Torsional levels of dinitrogen tetroxide

Let φ be the O–N–N–O dihedral angle of dinitrogen tetroxide (SMILES O=[N+]([O-])[N+](=O)[O-]). In cm⁻¹, on 2π-periodic functions,

H = −F d²/dφ² + V, F = 0.88, V = 1388 − 1381 cos 2φ − 7 cos 4φ.

V was fitted to MP2/def2-TZVPP energies along a relaxed scan (rms error 3 cm⁻¹), and F to the inverse reduced moment of inertia; the rounded numbers define H. Let E₀ < E₁ < … be the levels whose states are even in φ and have period π. Bound the ground level E₀ and the spacings above it, and find what they prove about the shape of dinitrogen tetroxide. All claims are about this model, not about experiment.

Bounds, including derived ones, the tabulated min U and any figure marked "at least" or "at most", are rounded outwards (lower ones down, upper ones up). Percentages come from the printed numbers.

Between 0° and 90°, V peaks at 90° (2762.0). The well at 0° has V = 0.000 and V″ = 5636.00, so its harmonic quantum is √(2·0.88·5636.00) = 99.596 and its harmonic ground level 49.798.

For any S(φ), Barta's inequality with exp S gives E₀ ≥ min U, where U = V − 0.88(S″ + S′²). A cosine series S makes U a polynomial in cos 2φ, whose minimum is checked by Sturm's theorem.

S = 14 cos 2φ gives U ≈ 1043.040 − 1331.720 cos 2φ + 337.960 cos 4φ, with the minimum 49.130 at 5°.

S = 17.54267 cos 2φ − 0.86611 cos 4φ gives a U with the minima 49.55537 at 0° and 49.55553 at 9°.

S = 19.20271 cos 2φ − 1.5328756 cos 4φ + 0.1121586 cos 6φ gives a U with the minima 49.563743 at 4° and 49.563749 at 13°.

cosines in S | best min U found | distance to the upper bound 49.563999, relative to the zero-point energy 49.6 | time
1 | 49.13 | 0.87% | 80 ms
2 | 49.5553 | 0.018% | 100 ms
3 | 49.56374 | 0.00052% | 200 ms

Excited levels need another argument. Keep cos mφ for even m ≤ M. Within the omitted waves H ≥ 0.88m², and only the first 2 of them couple back, so a finite matrix bounds every level from below. That floor passes E₁ only from m ≈ √(245.9/0.88) = 16.7. The upper ends are Ritz values, and the results after this table use M = 48. Rows that would repeat the one above are left out.

M | E₀ | E₁ | time
8 | [−269, 80] | [112, 605] | 5 ms
16 | [−83, 51] | [53, 276] | 7 ms
24 | [49.550, 49.567] | [208, 247] | 10 ms
32 | [49.563997, 49.564001] | [245.9245, 245.9264] | 10 ms
40 | [49.563998, 49.563999] | [245.925806, 245.925807] | 10 ms

In this table Barta's bound with 3 cosines is passed at M = 32. The lowest harmonic level, 49.798, is too high by at least 0.23.

With E₁ in [245.925806, 245.925807], the spacing E₁ − E₀ is 196.36 to 196.37. The same truncation works in the other sectors, where the bounds are subtracted before rounding. Among sin mφ with even m, the lowest level is 98.655 to 98.656 above E₀. Among cos mφ with odd m, the lowest level is at most 2×10⁻⁹ above E₀. Among sin mφ with odd m, the lowest level is 98.655 to 98.656 above E₀. E₀ is about 2712.4 below the lowest peak, at 90°.

Gaps and ratios use the printed bounds unless stated. Intermediate decimals and uncertified values are each rounded from full precision.